Which orbitals give the best lower bound from a few operators: two Ge–H σ bonds of germane with its Ge–H5 bond stretched to 1.65 Å

Germane (GeH₄, SMILES [GeH4]), with its Ge–H5 bond stretched from 1.48 to 1.65 Å. Bond lengths in Å: Ge–H2, Ge–H4 1.48. We keep 4 electrons in 4 delocalized RHF/def2-SVP orbitals, named by their main parts, and freeze the other 32. Filled in the mean field: 1 = σ(Ge–H2) + σ(Ge–H4), 2 = σ(Ge–H2) − σ(Ge–H4). Empty: 3 = σ*(Ge–H4) − σ*(Ge–H2), 4 = σ*(Ge–H4) + σ*(Ge–H2).

Let a_p and b_p remove an up and a down electron from orbital p, and E_pq = a_p†a_q + b_p†b_q. Then H = Σ h_pq E_pq + ½ Σ (pq|rs) (E_pq E_rs − δ_qr E_ps) is defined by these rounded integrals, with h_pq = h_qp and (pq|rs) = (qp|rs) = (rs|pq). Any others are set to zero. That can drop small repulsion integrals, apart from their mean field, which we add to h. With that and the rounding, this H is only a model of the active space. Energies are in millihartree.
h11 = −1751, h22 = −1579, h33 = −948, h44 = −1083, h13 = −3, h14 = −38, h23 = −75, h24 = −2, h34 = −3
(11|11) = 443, (11|22) = 416, (11|33) = 360, (11|44) = 419, (22|22) = 414, (22|33) = 365, (22|44) = 395, (33|33) = 367, (33|44) = 355, (44|44) = 417
(12|12) = 155, (13|13) = 42, (14|14) = 73, (23|23) = 67, (24|24) = 73, (34|34) = 73
(11|14) = 6, (11|23) = 41, (11|34) = 2, (22|14) = −26, (22|23) = 42, (33|12) = −6, (33|13) = −3, (33|14) = −14, (33|23) = 8, (33|24) = 4, (33|34) = 4, (44|12) = 6, (44|13) = 3, (44|23) = 46, (44|24) = −5, (44|34) = −3
(12|13) = 47, (12|14) = −2, (12|23) = −3, (12|24) = −83, (12|34) = −96, (13|23) = −3, (13|24) = −48, (13|34) = −42, (14|23) = −47, (14|24) = 3, (14|34) = 2, (23|34) = 3, (24|34) = 64

E₀ is the lowest energy of this finite-basis H for 4 electrons with total spin 0. ⟨H⟩ is linear in the moments γ_pq = ⟨E_pq⟩ and Γ(pq|rs) = ⟨E_pq E_rs⟩ − δ_qr γ_ps, the spin-free one- and two-electron reduced density matrices (RDMs). As H is real, we can take the state to be real, with γ_pq = γ_qp and Γ(pq|rs) = Γ(rs|pq) = Γ(qp|sr). Minimizing ⟨H⟩ over all values of the moments that meet a chosen set of necessary conditions is a semidefinite program, and gives a lower bound (the variational 2-RDM method, or bootstrap).

Our operators are the excitations E_pq, the triplet excitations M_pq = √6 b_p†a_q, the singlet pairs S_pq = b_q a_p + b_p a_q, the triplet pairs T_pq = √6 a_q a_p, the hole pairs S† and T†, and c_p = √2 a_p and c†. The square roots only clear fractions. Averaging a state over all directions of its spin leaves γ and Γ unchanged, so we always do so, for trial states too. Then γ and Γ determine the averages of our operators' products. Normal ordering gives
⟨M_pq†M_rs⟩ = 3δ_pr γ_qs − Γ(qp|rs) − 2Γ(qs|rp)
⟨S_pq†S_rs⟩ = Γ(pr|qs) + Γ(ps|qr)

The N-representability conditions that we impose are:
- Sum rules, two for the number of electrons and one for the total spin: Σ γ_pp = 4, Σ_r Γ(pq|rr) = 3γ_pq and Σ_r Γ(pr|rq) = 0.
- Box bounds: 0 ≤ γ_pp ≤ 2, 0 ≤ Γ(pp|qq) ≤ 4, and any other γ is within ±1 and Γ within ±2.
- ⟨A†A⟩ ≥ 0 for each single operator A above.
- The square O†O has ⟨O†O⟩ ≥ 0 for every real combination O of the operators in a chosen basis, so that their moment matrix ⟨A†B⟩ is positive semidefinite. It has a block for each type of operator, and the constant 1 counts as type E. Complete blocks give the P (S, T), Q (S†, T†) and G (E, M) conditions.

This H is small enough to diagonalize, so we do that first. To make a trial state, we take the main kets of the exact lowest state, and optimize and round their amplitudes. This trial state, which we don't normalize, gives an upper bound. In its kets, pq creates the singlet pair a_p†b_q† + a_q†b_p†, and pp creates a_p†b_p†.
ψ = 100|11 22⟩ − 6|11 33⟩ − 6|11 44⟩ − 5|22 44⟩ − 4|12 34⟩ − 3|22 33⟩
Its energy is U ≈ −4469.845, and its correlation energy, counted from its first ket, is 21. The orbitals hold 1.99, 1.98, 0.02 and 0.02 electrons, each rounded separately. By the gap we mean U minus the lower bound, and by a gain or loss a rise or fall of the lower bound. We also solve with complete blocks beforehand, and use that bound and E₀ to judge our progress and decide when to stop.

We start with these operators in the basis:
Complete blocks: E, S†, T†
The bound is then −4473.64.

A complete block is the same condition in any orbitals, but a few operators are not, and nor are the box bounds. We add up to 12 operators in these orbitals, and then start again in localized orbitals and atom-centred orbitals that span the same space. To set that budget, we made a first run in each set of orbitals, not shown here. Each could go past 12 operators while its gap was still large, but had to stop once it had 24 or more. They added 12, 12 and 13 respectively. We took the smallest number, but at least 12. At each step we look for single operators or small groups that would rule out the current minimizer, and shortlist them, mainly by cheap estimates that use ψ. We try each candidate by solving again, and keep the one that raises the bound most per operator. Those that we show or work through are picked afterwards: the winner, and a sample that favours large gains and violations. Choices are made before rounding, and ties or very near ties are broken arbitrarily. Gains, losses and computed bounds follow from the rounded gaps, so a very small gain or loss shows as zero. Moments, matrix entries, weights and other diagnostics are each rounded from unrounded values, so they can disagree in the last digits, or show as zero when small. Numbers are computed in floating point unless they are called proved. Proved bounds are rounded outwards, and the windows between them come from the printed numbers, as do percentages. By the minimizer we mean the optimal moments, taken near their analytic centre if they aren't unique.

The dual solution is a certificate: it writes ⟨H⟩ as the bound plus nonnegative terms, such as weighted squares. A term's slack is its value in ψ, so the slacks add up to the gap and show where the bound, or ψ, falls short. In a tight certificate, an operator's square can therefore have a large weight only if the operator nearly annihilates ψ. A certificate's split into squares isn't unique, so squares that we quote in different places can come from different splits. If a square averages to −v at the minimizer, forcing it up to zero should raise the bound by about kv²/2, where k is its stiffness. A new operator often gains more than that, since it allows other squares too. One extra solve gives the stiffness of every square: 1/k = gᵀ(∇²Φ)⁻¹g, where g is the gradient of that average with respect to the independent moments, and Φ = −μ Σ log det is the interior-point solver's barrier, summed over the blocks and scalar inequalities, at the central path's point with μ = gap/200.

Step 1. The gap is 3.79. We try 22 candidates, and show 8.
(a) The minimizer has Γ(12|12) = 0.0115 (0.0094 in ψ; coefficient 155 in ⟨H⟩, counting every term with this moment). For A = M12 and B = M21,
⟨A†A⟩ = 3γ22 − 2Γ(11|22) − Γ(12|21) = 0.009
⟨A†B⟩ = −3Γ(12|12) = −0.034, ⟨B†B⟩ = 3γ11 − 2Γ(11|22) − Γ(12|21) = 0.025
So O = A + 0.8B has ⟨O†O⟩ = −0.029, against 0.0019 in ψ.
Adding M12 and M21 would give the enlarged matrix the lowest eigenvalue −0.018, whose eigenvector's square has stiffness 5800, which suggests a gain of 0.94. They gain 0.70.
(b) The minimizer has Γ(14|14) = −0.157 (−0.10 in ψ; coefficient 73 in ⟨H⟩), Γ(11|11) = 1.98 and Γ(44|44) = 0.0107. For O = S44 + 0.08 S11,
⟨O†O⟩ = 2Γ(44|44) + 0.0128Γ(11|11) + 0.32Γ(14|14) = 0.0214 + 0.0253 − 0.0502 = −0.0035, against 0.018 in ψ.
Adding S11 and S44 would give eigenvalue −0.0035 and stiffness 1300, so we expect 0.01. They gain 0.02.
Gains from other candidates: M14, M23 and M41 → 0.15; M14, M32 and M41 → 0.29; M33 and M44 → 0.13; M34 and M43 → 0.10; S22 and S33 → 0.01; S22, S33 and S44 → 0.30.
We keep M12 and M21. Since M21 puts an electron into the nearly full orbital 2, it nearly annihilates ψ, and its square averages to only 0.042 there. The new certificate has M21 in the square of M12 + 0.73 M21, with weight 46.

Step 2. The gap is 3.09. We try 22 candidates, and show 6.
Slack in each block or other part of the certificate, leaving out any that rounds to zero: single operators 0.48, E 1.40, M 0.06, S† 1.01, T† 0.14.
Terms with most slack, taking at most one from each block: the square of E14 + 0.83 E23 + 0.21 E44 − 0.19 E33 + … with weight 57 has 0.8; the square of S14† + 0.69 S11† + 0.52 S23† + 0.44 S12† + … with weight 20 has 0.43; the square of M43 with weight 8.8 has 0.23.
(a) The minimizer has Γ(33|44) = 0.032 (0.006 in ψ). For A = M34 and B = M12,
⟨A†A⟩ = 3γ44 − 2Γ(33|44) − Γ(34|43) = 0.0020
⟨A†B⟩ = −Γ(12|43) − 2Γ(13|42) = 0.0056, ⟨B†B⟩ = 3γ22 − 2Γ(11|22) − Γ(12|21) = 0.0095
So O = A − 0.5B has ⟨O†O⟩ = −0.0012, against 0.041 in ψ.
Adding M34 would give eigenvalue −0.0075 and stiffness 4100, so we expect 0.12. It gains 0.27.
(b) The minimizer has Γ(33|44) = 0.032 (0.006 in ψ) and Γ(12|34) = 0.006 (0.017 in ψ; coefficient −192 in ⟨H⟩). For A = M43, B = M12 and C = M21,
⟨A†A⟩ = 3γ33 − 2Γ(33|44) − Γ(34|43) = 0
⟨A†B⟩ = −Γ(12|34) − 2Γ(14|32) = 0.007, ⟨B†B⟩ = 3γ22 − 2Γ(11|22) − Γ(12|21) = 0.010
⟨A†C⟩ = −Γ(12|43) − 2Γ(13|42) = 0.006, ⟨B†C⟩ = −3Γ(12|12) = −0.013, ⟨C†C⟩ = 3γ11 − 2Γ(11|22) − Γ(12|21) = 0.018
So O = A − 0.8B − 0.6C has ⟨O†O⟩ = −0.018, against 0.027 in ψ.
Adding M43 would give eigenvalue −0.0086 and stiffness 4500, so we expect 0.17. It gains 0.31.
(c) The minimizer has Γ(34|34) = −0.007 (0.010 in ψ; coefficient 73 in ⟨H⟩), Γ(23|23) = −0.184 (−0.12 in ψ; coefficient 67 in ⟨H⟩), Γ(22|22) = 1.98, Γ(24|24) = −0.07, Γ(33|33) = 0.015 and Γ(44|44) = 0.015. For O = S33 + 0.6 S44 + 0.1 S22,
⟨O†O⟩ = 2Γ(33|33) + 0.72Γ(44|44) + 0.02Γ(22|22) + 2.4Γ(34|34) + 0.4Γ(23|23) + 0.24Γ(24|24) = 0.030 + 0.011 + 0.040 − 0.017 − 0.074 − 0.017 = −0.027, against 0.014 in ψ.
Adding S22, S33 and S44 would give eigenvalue −0.020 and stiffness 840, so we expect 0.17. They gain 0.17.
Gains from other candidates: M14, M32 and M41 → 0.40; S11, S22 and S44 → 0.08; S22 and S33 → 0.04.
We keep M43. Since M43 takes an electron from the nearly empty orbital 3, it nearly annihilates ψ, and its square averages to only 0.027 there. The new certificate has M43 in the square of M12 + 0.71 M21 − 0.46 M43, with weight 48.

Step 3. The gap is 2.779. We try 17 candidates, and show 4.
(a) The minimizer has Γ(14|14) = −0.19 (−0.10 in ψ; coefficient 73 in ⟨H⟩) and Γ(13|24) = 0.17 (0.08 in ψ; coefficient −96 in ⟨H⟩). For A = M14, B = M41 and C = M32,
⟨A†A⟩ = 3γ44 − 2Γ(11|44) − Γ(14|41) = 0.052
⟨A†B⟩ = −3Γ(14|14) = 0.56, ⟨B†B⟩ = 3γ11 − 2Γ(11|44) − Γ(14|41) = 5.94
⟨A†C⟩ = −2Γ(13|24) − Γ(14|23) = −0.35, ⟨B†C⟩ = −2Γ(12|34) − Γ(14|32) = 0.00, ⟨C†C⟩ = 3γ22 − 2Γ(22|33) − Γ(23|32) = 5.94
So O = A − 0.1B + 0.06C has ⟨O†O⟩ = −0.021, against 0.018 in ψ.
Adding M14, M32 and M41 would give eigenvalue −0.021 and stiffness 2200, so we expect 0.49. They gain 0.466, and separately they gain 0.000, 0.000 and 0.000.
(b) The minimizer has Γ(13|24) = 0.17 (0.08 in ψ; coefficient −96 in ⟨H⟩) and Γ(14|14) = −0.19 (−0.10 in ψ; coefficient 73 in ⟨H⟩). For A = M14, B = M23, C = M32 and D = M41,
⟨A†A⟩ = 3γ44 − 2Γ(11|44) − Γ(14|41) = 0.05
⟨A†B⟩ = −2Γ(12|34) − Γ(14|32) = −0.003, ⟨B†B⟩ = 3γ33 − 2Γ(22|33) − Γ(23|32) = 0.05
⟨A†C⟩ = −2Γ(13|24) − Γ(14|23) = −0.35, ⟨B†C⟩ = −3Γ(23|23) = 0.57, ⟨C†C⟩ = 3γ22 − 2Γ(22|33) − Γ(23|32) = 5.94
⟨A†D⟩ = −3Γ(14|14) = 0.56, ⟨B†D⟩ = −2Γ(13|24) − Γ(14|23) = −0.35, ⟨C†D⟩ = −2Γ(12|34) − Γ(14|32) = 0.00, ⟨D†D⟩ = 3γ11 − 2Γ(11|44) − Γ(14|41) = 5.94
So O = A − B + 0.2C − 0.2D has ⟨O†O⟩ = −0.15, against 0.13 in ψ.
Adding M14, M23, M32 and M41 would give eigenvalue −0.082 and stiffness 360, so we expect 1.2. They gain 1.047.
Gains from other candidates: M23, M32 and M41 → 0.304; S11, S22, S33 and S44 → 0.035.
We keep M14, M23, M32 and M41. To see why M14 and M41 go together, note that M14|22 44⟩ = −M41|11 22⟩. These kets have amplitudes −5 and 100 in ψ, so they cancel in M14 − 0.05 M41. Its square averages to 0.010 in ψ, against 0.024 for M14 alone. The new certificate has M41 in the square of M14 − 0.83 M23 − 0.11 M12 − 0.1 M41 + …, with weight 15, and its cross terms with M41 supply −0.95 of the coefficient −4 of Γ(12|14) in ⟨H⟩.

In tables, O combines the new operators, and perhaps some already in the basis, so that its square has a negative average at the minimizer.

Steps 4 and 5, showing only what we keep:
step | gap | add | O | ⟨O†O⟩ | in ψ | gain
4 | 1.732 | M34 | M12 + 0.8 M21 − 0.6 M34 − 0.6 M43 | −0.0060 | 0.0028 | 0.120
5 | 1.612 | S11, S22, S33, S44 | S44 + 0.9 S33 + 0.1 S11 + 0.1 S22 | −0.068 | 0.0036 | 0.372

With 12 operators added, the bound is −4471.085 and the gap is 1.240.

The sum-of-squares certificate for the conditions that we chose, rounded to rational numbers and verified in exact arithmetic, proves E₀ ≥ −4471.085. These are some of its main squares:
weight | operator | slack
211 | E24 − 0.6 E13 − 0.35 E12 + 0.35 E34 + … | 0.18
192 | E14 − 0.65 E23 + 0.08 E41 − 0.08 E32 + … | 0.14
70 | S22† + 0.83 S11† + 0.13 S23† + 0.11 S44† + … | 0.09
Note that E14|22 44⟩ = E41|11 22⟩. These kets have amplitudes −5 and 100 in ψ, so they cancel in E14 + 0.05 E41. Its square averages to 0.0032 in ψ, against 0.0081 for E14 alone.

With the trial state, we have proved −4471.085 ≤ E₀ ≤ −4469.844, a window of 1.241, or 5.9% of ψ's correlation energy. Our earlier diagonalization gave E₀ ≈ −4470.192, so the lower bound is off by 0.893 and the upper by 0.348.

Now take localized orbitals. In terms of the first set of orbitals χ, they are:
1 = σ(Ge–H2) ≈ 0.71χ1 + 0.71χ2
2 = σ(Ge–H4) ≈ 0.71χ1 − 0.71χ2
3 = σ*(Ge–H4) ≈ 0.73χ3 + 0.69χ4
4 = σ*(Ge–H2) ≈ −0.69χ3 + 0.73χ4
The integrals are rounded afresh, so E₀ may change a little:
h11 = −1665, h22 = −1665, h33 = −1016, h44 = −1016, h12 = −86, h13 = −57, h14 = 19, h23 = 19, h24 = −57, h34 = −68
(11|11) = 578, (11|22) = 267, (11|33) = 289, (11|44) = 481, (22|22) = 578, (22|33) = 480, (22|44) = 289, (33|33) = 447, (33|44) = 300, (44|44) = 447
(12|12) = 6, (13|13) = 16, (14|14) = 112, (23|23) = 112, (24|24) = 16, (34|34) = 18
(11|12) = 7, (11|13) = −2, (11|14) = −91, (11|23) = 40, (11|24) = 34, (11|34) = 22, (22|12) = 7, (22|13) = 34, (22|14) = 40, (22|23) = −91, (22|24) = −2, (22|34) = 22, (33|12) = 4, (33|13) = 21, (33|14) = 36, (33|23) = −70, (33|34) = 13, (44|12) = 4, (44|14) = −70, (44|23) = 36, (44|24) = 21, (44|34) = 13
(12|13) = 8, (12|14) = 8, (12|23) = 8, (12|24) = 8, (12|34) = 7, (13|14) = 9, (13|23) = −6, (13|24) = 7, (13|34) = 13, (14|23) = 6, (14|24) = −6, (14|34) = −6, (23|24) = 9, (23|34) = −6, (24|34) = 13

As before, we first diagonalize H, solve with complete blocks, and make a trial state:
ψ = 500|11 22⟩ − 46|11 33⟩ − 46|22 44⟩ − 5|12 33⟩ − 5|12 44⟩ − 4|11 34⟩ − 4|11 44⟩ − 4|22 33⟩ − 4|22 34⟩ + 4|33 44⟩ + 3|12 34⟩
Its energy is U ≈ −4469.277, and its correlation energy, counted from its first ket, is 21. The orbitals hold 1.98, 1.98, 0.02 and 0.02 electrons.

With the same starting basis, the bound is −4472.031.

Steps 1 and 2, showing only what we keep:
step | gap | add | O | ⟨O†O⟩ | in ψ | gain
1 | 2.754 | M14, M23, M32, M41 | M14 + M23 − 0.2 M32 − 0.2 M41 | −0.14 | 0.12 | 1.225
2 | 1.529 | S11, S22, S33, S44 | S33 + S44 + 0.1 S11 + 0.1 S22 | −0.069 | 0.0032 | 0.308

Step 3. The gap is 1.221. We try 23 candidates, and show 9.
Slack by part: single operators 0.14, E 0.67, M 0.11, S 0.03, S† 0.19, T† 0.08.
Terms with most slack: the square of E11 + 0.97 E44 + 0.71 E21 − 2 + … with weight 25 has 0.32; the square of M14 − M23 − 0.08 M41 + 0.08 M32 with weight 22 has 0.09; the square of S23† − 0.79 S11† − 0.75 S14† − 0.41 S24† + … with weight 14 has 0.08.
add | lowest eigenvector of the enlarged matrix | eigenvalue −v | eigenvector's square in ψ | k | kv²/2 | gain
M11 | 0.7 M11 + 0.6 M23 + 0.3 M14 − 0.06 M32 + … | −0.0010 | 0.0010 | 3200 | 0.002 | 0.014
M11, M22, M33 | 0.7 M11 − 0.5 M33 + 0.5 M22 + 0.2 M14 + … | −0.011 | 0.0005 | 870 | 0.053 | 0.125
M13 | M14 + 0.3 M13 − 0.09 M41 + … | −0.0021 | 0.0012 | 10000 | 0.022 | 0.073
M31 | 0.7 M23 − 0.7 M14 − 0.06 M32 + 0.015 M31 + … | −0.0013 | 0.0010 | 55000 | 0.046 | 0.054
M33 | 0.7 M33 − 0.6 M14 + 0.3 M23 + 0.06 M41 + … | −0.0023 | 0.0014 | 2700 | 0.007 | 0.014
M42 | 0.7 M14 − 0.7 M23 − 0.06 M41 + 0.015 M42 + … | −0.0013 | 0.0010 | 56000 | 0.047 | 0.054
S14 | 0.7 S14 + 0.7 S33 + 0.07 S22 + 0.03 S44 + … | −0.0074 | 0.00071 | 1700 | 0.047 | 0.036
S23 | 0.7 S23 + 0.7 S44 + 0.07 S11 + 0.03 S33 + … | −0.0074 | 0.00071 | 1700 | 0.047 | 0.036
S34 | 0.6 S33 + 0.6 S44 + 0.5 S34 + 0.07 S11 + … | −0.0050 | 0.0011 | 4600 | 0.058 | 0.132
We keep S34, which takes a singlet pair from σ*(Ge–H4) and σ*(Ge–H2).

Step 4. The gap is 1.089. We try 22 candidates, and show 9.
(a) The minimizer has Γ(13|43) = −0.0050 (0.000 in ψ; coefficient 26 in ⟨H⟩), Γ(11|44) = 0.001, Γ(12|42) = 0.001, Γ(14|41) = 0.000, Γ(22|22) = 1.98, Γ(23|23) = −0.188 and Γ(33|33) = 0.0185. For O = S14 + S33 + 0.1 S22,
⟨O†O⟩ = [Γ(11|44) + Γ(14|41)] + 2Γ(33|33) + 0.02Γ(22|22) + 4Γ(13|43) + 0.4Γ(12|42) + 0.4Γ(23|23) = 0.0010 + 0.0370 + 0.0396 − 0.0200 + 0.0004 − 0.0752 = −0.0172, against 0.0018 in ψ.
Adding S14 would give eigenvalue −0.0090 and stiffness 1500, so we expect 0.061. It gains 0.055.
(b) The minimizer has Γ(24|34) = −0.0050 (0.000 in ψ; coefficient 26 in ⟨H⟩), Γ(11|11) = 1.98, Γ(12|13) = 0.001, Γ(14|14) = −0.188, Γ(22|33) = 0.001, Γ(23|32) = 0.000 and Γ(44|44) = 0.0185. For O = S23 + S44 + 0.1 S11,
⟨O†O⟩ = [Γ(22|33) + Γ(23|32)] + 2Γ(44|44) + 0.02Γ(11|11) + 4Γ(24|34) + 0.4Γ(12|13) + 0.4Γ(14|14) = 0.0010 + 0.0370 + 0.0396 − 0.0200 + 0.0004 − 0.0752 = −0.0172, against 0.0018 in ψ.
Adding S23 would give eigenvalue −0.0090 and stiffness 1500, so we expect 0.061. It gains 0.055.
Gains from other candidates: M11, M22 and M33 → 0.157; M11, M22 and M44 → 0.157; M31 → 0.027; M33 and M44 → 0.064; M42 → 0.027; M44 → 0.018; S12 → 0.050.
We keep S14, which takes a singlet pair from σ(Ge–H2) and σ*(Ge–H2).

Step 5. The gap is 1.034. We try 17 candidates, and show 7.
(a) The minimizer has Γ(23|23) = −0.187 (−0.182 in ψ; coefficient 112 in ⟨H⟩). For A = M23, B = M24, C = M32 and D = M41,
⟨A†A⟩ = 3γ33 − 2Γ(22|33) − Γ(23|32) = 0.05349
⟨A†B⟩ = 3γ34 − 2Γ(22|34) − Γ(23|42) = 0.00117, ⟨B†B⟩ = 3γ44 − 2Γ(22|44) − Γ(24|42) = 0.026
⟨A†C⟩ = −3Γ(23|23) = 0.56133, ⟨B†C⟩ = −3Γ(23|24) = 0.0438, ⟨C†C⟩ = 3γ22 − 2Γ(22|33) − Γ(23|32) = 5.943
⟨A†D⟩ = −2Γ(13|24) − Γ(14|23) = 0.0541, ⟨B†D⟩ = −3Γ(14|24) = −0.054, ⟨C†D⟩ = −2Γ(12|34) − Γ(14|32) = 0.010, ⟨D†D⟩ = 3γ11 − 2Γ(11|44) − Γ(14|41) = 5.94
So O = A + 0.1B − 0.095C − 0.01D has ⟨O†O⟩ = −0.00023, against 0.0012 in ψ.
Adding M24 would give eigenvalue −0.00030 and stiffness 100000, so we expect 0.005. It gains 0.011.
(b) The minimizer has Γ(24|34) = −0.0042 (0.000 in ψ; coefficient 26 in ⟨H⟩), Γ(11|11) = 1.98, Γ(12|13) = 0.000, Γ(14|14) = −0.187, Γ(22|33) = 0.001, Γ(23|32) = 0.000 and Γ(44|44) = 0.0184. For O = S23 + S44 + 0.1 S11,
⟨O†O⟩ = [Γ(22|33) + Γ(23|32)] + 2Γ(44|44) + 0.02Γ(11|11) + 4Γ(24|34) + 0.4Γ(12|13) + 0.4Γ(14|14) = 0.0010 + 0.0368 + 0.0396 − 0.0168 + 0.0000 − 0.0748 = −0.0142, against 0.0018 in ψ.
Adding S23 would give eigenvalue −0.0076 and stiffness 2100, so we expect 0.061. It gains 0.065.
Gains from other candidates: M13 → 0.008; M31 → 0.026; M33 → 0.034; M44 → 0.104; S24 → 0.016.
We keep M44, which flips the spin in σ*(Ge–H2).

Step 6. The gap is 0.930. We try 15 candidates, and show 9.
add | eigenvector | −v | in ψ | k | kv²/2 | gain
M11 | 0.7 M11 − 0.5 M23 + 0.3 M14 + 0.3 M44 + … | −0.0011 | 0.0017 | 31000 | 0.019 | 0.062
M22 | 0.7 M22 − 0.7 M44 − 0.1 M14 + 0.04 M23 + … | −0.0063 | 0.0015 | 3500 | 0.069 | 0.056
M24 | 0.8 M23 − 0.4 M44 + 0.4 M14 + 0.1 M24 + … | −0.00026 | 0.00051 | 71000 | 0.002 | 0.007
M31 | 0.8 M23 − 0.6 M14 − 0.07 M32 + 0.013 M31 + … | −0.0010 | 0.00094 | 60000 | 0.030 | 0.037
M33 | 0.7 M33 + 0.7 M44 + 0.07 M14 + 0.06 M23 + … | −0.0059 | 0.00012 | 3600 | 0.063 | 0.050
M43 | 0.9 M44 − 0.4 M14 − 0.2 M23 − 0.07 M43 + … | −0.00020 | 0.00078 | 50000 | 0.001 | 0.005
S12 | 0.7 S44 + 0.7 S33 + 0.2 S34 − 0.024 S12 + … | −0.0010 | 0.00028 | 100000 | 0.050 | 0.066
S23 | 0.7 S44 + 0.7 S23 − 0.08 S33 + 0.07 S11 + … | −0.0066 | 0.00055 | 2500 | 0.054 | 0.055
S24 | 0.8 S33 + 0.5 S14 − 0.3 S44 − 0.3 S24 + … | −0.00080 | 0.0011 | 32000 | 0.010 | 0.016
We keep S12, which takes a singlet pair from σ(Ge–H2) and σ(Ge–H4). The new certificate has S12 in the square of S44 + 0.93 S33 + 0.33 S34 − 0.03 S12 + …, with weight 48, and its cross terms with S12 supply −5.2 of the coefficient −12 of Γ(14|24) in ⟨H⟩.

With 12 operators added, the bound is −4470.141 and the gap is 0.864.

The sum-of-squares certificate for the conditions that we chose, rounded to rational numbers and verified in exact arithmetic, proves E₀ ≥ −4470.141. These are some of its main squares:
weight | operator | slack
231 | E23 + 0.42 E11 + 0.38 E44 − 0.84 + … | 0.08
170 | E11 + 0.99 E44 − 0.3 E12 − 2 + … | 0.16
88 | S44 + 0.18 S34 + 0.12 S33 + 0.1 S11 + … | 0.02
The sum E11 + E44 counts the electrons in σ(Ge–H2) and σ*(Ge–H2) together, and that number fluctuates much less than its parts: its variance is 0.0011 in ψ, against 0.034 for E11 alone.

With the trial state, we have proved −4470.141 ≤ E₀ ≤ −4469.276, a window of 0.865, or 4.1% of ψ's correlation energy. Our earlier diagonalization gave E₀ ≈ −4469.360, so the lower bound is off by 0.781 and the upper by 0.084.

Now take atom-centred orbitals. In terms of the first set of orbitals χ, they are:
1 = sp(Ge→H2) ≈ 0.49χ1 + 0.46χ2 − 0.52χ3 + 0.53χ4
2 = s(H2) ≈ 0.51χ1 + 0.54χ2 + 0.44χ3 − 0.50χ4
3 = sp(Ge→H4) ≈ 0.49χ1 − 0.46χ2 + 0.56χ3 + 0.49χ4
4 = s(H4) ≈ 0.51χ1 − 0.54χ2 − 0.47χ3 − 0.47χ4
The integrals are rounded afresh, so E₀ may change a little:
h11 = −1288, h22 = −1393, h33 = −1288, h44 = −1393, h12 = −316, h13 = −152, h14 = −17, h23 = −17, h24 = −4, h34 = −316
(11|11) = 443, (11|22) = 384, (11|33) = 369, (11|44) = 279, (22|22) = 780, (22|33) = 279, (22|44) = 213, (33|33) = 443, (33|44) = 384, (44|44) = 780
(12|12) = 14, (13|13) = 44, (14|14) = 5, (23|23) = 5, (34|34) = 14
(11|12) = 23, (11|13) = 27, (11|14) = 5, (11|23) = −3, (11|24) = −2, (11|34) = −3, (22|12) = 23, (22|13) = 24, (22|14) = 5, (22|23) = −19, (22|24) = −2, (22|34) = −8, (33|12) = −3, (33|13) = 27, (33|14) = −3, (33|23) = 5, (33|24) = −2, (33|34) = 23, (44|12) = −8, (44|13) = 24, (44|14) = −19, (44|23) = 5, (44|24) = −2, (44|34) = 23
(12|13) = 5, (12|23) = −2, (12|34) = −3, (13|14) = −3, (13|23) = −3, (13|24) = −3, (13|34) = 5, (14|23) = −2, (14|34) = −2

As before, we first diagonalize H, solve with complete blocks, and make a trial state:
ψ = 100|12 34⟩ + 93|12 44⟩ + 93|22 34⟩ + 87|22 44⟩ + 73|11 34⟩ + 73|12 33⟩ + 69|11 44⟩ + 69|22 33⟩ + 53|11 33⟩ − 9|11 24⟩ − 9|24 33⟩ + 6|14 22⟩ + 6|23 44⟩ − 5|11 23⟩ − 5|14 33⟩ − 3|11 22⟩ + 3|13 22⟩ + 3|13 44⟩ − 3|33 44⟩ + 2|13 24⟩
Its energy is U ≈ −4475.330, and its correlation energy, counted from the determinant of its most occupied natural orbitals, is 21. The orbitals hold 0.90, 1.10, 0.90 and 1.10 electrons.

With the same starting basis, the bound is −4478.86.

Steps 1 and 2, showing only what we keep:
step | gap | add | O | ⟨O†O⟩ | in ψ | gain
1 | 3.53 | M21, M33, M43 | M43 + 0.7 M33 + 0.1 M21 | −0.025 | 0.015 | 0.80
2 | 2.731 | M11 | M21 + 0.7 M11 | −0.018 | 0.0070 | 0.685

Step 3. The gap is 2.046. We try 22 candidates, and show 10.
Slack by part: E 1.01, M 0.51, S† 0.27, T† 0.26.
Terms with most slack: the square of E44 + 0.66 E33 + 0.34 E11 − 2 + … with weight 220 has 0.43; the square of M21 + M43 + 0.71 M11 + 0.71 M33 with weight 28 has 0.39.
add | eigenvector | −v | in ψ | k | kv²/2 | gain
M12 | 0.8 M11 + 0.5 M21 − 0.4 M12 + 0.08 M43 + … | −0.0067 | 0.0014 | 6400 | 0.14 | 0.261
M13 | 0.7 M43 + 0.5 M33 + 0.4 M21 + 0.05 M13 + … | −0.0037 | 0.0025 | 31000 | 0.21 | 0.236
M13, M31 | 0.6 M21 + 0.6 M43 + 0.4 M11 + 0.4 M33 + … | −0.0065 | 0.0011 | 30000 | 0.63 | 0.517
M13, M41 | 0.6 M43 + 0.6 M21 + 0.4 M33 + 0.4 M11 + … | −0.0063 | 0.0010 | 30000 | 0.60 | 0.495
M23, M31 | 0.6 M21 + 0.6 M43 + 0.4 M11 + 0.4 M33 + … | −0.0063 | 0.0010 | 30000 | 0.60 | 0.495
M24 | 0.7 M43 + 0.5 M33 + 0.5 M21 − 0.04 M24 + … | −0.0030 | 0.0026 | 36000 | 0.16 | 0.197
M31 | 0.7 M21 + 0.5 M11 + 0.4 M43 + 0.05 M31 + … | −0.0037 | 0.0025 | 31000 | 0.21 | 0.236
M34 | 0.8 M33 + 0.5 M43 − 0.4 M34 + 0.08 M21 + … | −0.0067 | 0.0014 | 6400 | 0.14 | 0.261
S12, S22, S33 | 0.7 S22 − 0.7 S12 + 0.06 S33 | −0.0056 | 0.0018 | 8700 | 0.14 | 0.161
S34, S44 | 0.7 S44 − 0.7 S34 | −0.0033 | 0.00078 | 12000 | 0.065 | 0.072
We keep M12, which moves an electron from s(H2) to sp(Ge→H2) and flips its spin. The operator M12 − 1.1 M11 takes an electron from the antibonding combination of s(H2) and sp(Ge→H2), φ2 − 1.1φ1 (where φ_p is orbital p), which holds only 0.019 electrons. So its square averages to only 0.052 in ψ, against 1.5 for M12 alone. The new certificate has M12 in the square of M11 + 0.82 M21 − 0.43 M12 + 0.1 M43 + …, with weight 50, and its cross terms with M12 supply −128 of the coefficient −632 of γ12 in ⟨H⟩.

Step 4. The gap is 1.785. We try 20 candidates, and show 7.
(a) The minimizer has Γ(44|44) = 0.5098 (0.514 in ψ), Γ(24|24) = −0.021 (−0.007 in ψ; coefficient 0 in ⟨H⟩), Γ(22|22) = 0.51, Γ(23|24) = 0.011, Γ(33|44) = 0.5897, Γ(34|43) = 0.5815 and Γ(34|44) = 0.5475. For O = S44 − 0.9 S34 + 0.06 S22,
⟨O†O⟩ = 2Γ(44|44) + 0.81[Γ(33|44) + Γ(34|43)] + 0.0072Γ(22|22) − 3.6Γ(34|44) + 0.24Γ(24|24) − 0.216Γ(23|24) = 1.0196 + 0.9487 + 0.0037 − 1.9710 − 0.0050 − 0.0024 = −0.0064, against 0.0050 in ψ.
Adding S22, S34 and S44 would give eigenvalue −0.0043 and stiffness 11000, so we expect 0.10. They gain 0.141.
(b) The minimizer has Γ(33|44) = 0.5897 (0.5864 in ψ) and Γ(34|43) = 0.581 (0.578 in ψ; coefficient 14 in ⟨H⟩). For A = M43, B = M33 and C = M14,
⟨A†A⟩ = 3γ33 − 2Γ(33|44) − Γ(34|43) = 0.9457
⟨A†B⟩ = −3Γ(33|34) = −1.2880, ⟨B†B⟩ = 3γ33 − 3Γ(33|33) = 1.7557
⟨A†C⟩ = −3Γ(14|34) = −0.015, ⟨B†C⟩ = −2Γ(13|34) − Γ(14|33) = −0.094, ⟨C†C⟩ = 3γ44 − 2Γ(11|44) − Γ(14|41) = 1.78
So O = A + 0.74B + 0.05C has ⟨O†O⟩ = −0.0031, against 0.0024 in ψ.
Adding M14 would give eigenvalue −0.0047 and stiffness 11000, so we expect 0.12. It gains 0.194.
Gains from other candidates: M13 → 0.189; M14 and M31 → 0.342; M34 → 0.165; M42 → 0.117; S11, S34 and S44 → 0.216.
We keep M14, which moves an electron from s(H4) to sp(Ge→H2) and flips its spin. The new certificate has M14 in the square of M43 + 0.75 M33 − 0.48 M11 + 0.24 M12 + 0.04 M14 + …, with weight 50, and its cross terms with M14 supply −2.0 of the coefficient −4 of Γ(11|24) in ⟨H⟩.

Step 5. The gap is 1.591. We try 17 candidates, and show 8.
(a) The minimizer has Γ(44|44) = 0.5106 (0.514 in ψ), Γ(14|14) = −0.024 (−0.008 in ψ; coefficient 5 in ⟨H⟩), Γ(13|14) = 0.009 (−0.001 in ψ; coefficient −6 in ⟨H⟩), Γ(11|11) = 0.32, Γ(33|44) = 0.5899, Γ(34|43) = 0.5816 and Γ(34|44) = 0.5470. For O = S44 − 0.93 S34 + 0.1 S11,
⟨O†O⟩ = 2Γ(44|44) + 0.8649[Γ(33|44) + Γ(34|43)] + 0.02Γ(11|11) − 3.72Γ(34|44) + 0.4Γ(14|14) − 0.372Γ(13|14) = 1.0212 + 1.0132 + 0.0064 − 2.0348 − 0.0096 − 0.0033 = −0.0069, against 0.0049 in ψ.
Adding S11, S34 and S44 would give eigenvalue −0.0037 and stiffness 9400, so we expect 0.064. They gain 0.140.
(b) The minimizer has Γ(11|22) = 0.5895 (0.5864 in ψ) and Γ(12|14) = 0.002 (0.006 in ψ; coefficient 0 in ⟨H⟩). For A = M21, B = M11, C = M13 and D = M14,
⟨A†A⟩ = 3γ11 − 2Γ(11|22) − Γ(12|21) = 0.9442
⟨A†B⟩ = −3Γ(11|12) = −1.28682, ⟨B†B⟩ = 3γ11 − 3Γ(11|11) = 1.7579
⟨A†C⟩ = −3Γ(12|13) = −0.1195, ⟨B†C⟩ = 3γ13 − 3Γ(11|13) = 0.1171, ⟨C†C⟩ = 3γ33 − 2Γ(11|33) − Γ(13|31) = 1.516
⟨A†D⟩ = −3Γ(12|14) = −0.0056, ⟨B†D⟩ = 3γ14 − 3Γ(11|14) = −0.0238, ⟨C†D⟩ = 3γ34 − 2Γ(11|34) − Γ(13|41) = 1.6139, ⟨D†D⟩ = 3γ44 − 2Γ(11|44) − Γ(14|41) = 1.783
So O = A + 0.7B + 0.28C − 0.24D has ⟨O†O⟩ = −0.0017, against 0.0070 in ψ.
Adding M13 would give eigenvalue −0.0020 and stiffness 11000, so we expect 0.022. It gains 0.053.
Gains from other candidates: M22 → 0.120; M22, M32 and M34 → 0.451; M31 → 0.148; M32 and M34 → 0.185; M34 → 0.106; M44 → 0.120.
We keep M22, M32 and M34. The new certificate has M32 in the square of M22 + 0.95 M12 + 0.26 M11 + 0.09 M32 + …, with weight 53, and its cross terms with M32 supply −28 of the coefficient −38 of Γ(22|23) in ⟨H⟩.

Steps 6 to 8, showing only what we keep:
step | gap | add | O | ⟨O†O⟩ | in ψ | gain
6 | 1.140 | M24 | M21 + 0.73 M11 − 0.23 M24 − 0.2 M14 + 0.03 M32 − 0.03 M33 | −0.0021 | 0.0019 | 0.053
7 | 1.087 | M42 | M43 + 0.73 M33 − 0.3 M42 − 0.23 M32 + 0.05 M21 − 0.03 M24 | −0.0030 | 0.0035 | 0.060
8 | 1.027 | M23 | M12 + 0.78 M21 + 0.36 M22 − 0.12 M23 + 0.073 M32 − 0.056 M14 | −0.00034 | 0.0013 | 0.021

With 12 operators added, the bound is −4476.336 and the gap is 1.006.

The sum-of-squares certificate for the conditions that we chose, rounded to rational numbers and verified in exact arithmetic, proves E₀ ≥ −4476.336. These are some of its main squares:
weight | operator | slack
383 | E44 + 0.79 E33 + 0.27 E11 − 2.07 + … | 0.16
122 | S12† + 0.65 S22† + 0.56 S11† − 0.12 S24† + … | 0.05
69 | M11 + 0.67 M21 − 0.56 M34 + 0.36 M22 + … | 0.09
The sum E33 + E44 counts the electrons in sp(Ge→H4) and s(H4) together, and that number fluctuates much less than its parts: its variance is 0.0058 in ψ, against 0.41 for E44 alone.

With the trial state, we have proved −4476.336 ≤ E₀ ≤ −4475.330, a window of 1.006, or 4.8% of ψ's correlation energy. Our earlier diagonalization gave E₀ ≈ −4475.346, so the lower bound is off by 0.990 and the upper by 0.016.

Each set of orbitals has its own trial state, and complete blocks would leave them gaps of 0.772, 0.521 and 0.450. So to compare them, we give how far each gap is above that:
operators added, at most | delocalized orbitals | localized orbitals | atom-centred orbitals
0 | 3.02 | 2.233 | 3.08
2 | 2.32 | 2.233 | 3.08
5 | 2.007 | 1.008 | 1.335
7 | 0.960 | 1.008 | 1.141
10 | 0.840 | 0.513 | 0.637
12 | 0.468 | 0.343 | 0.556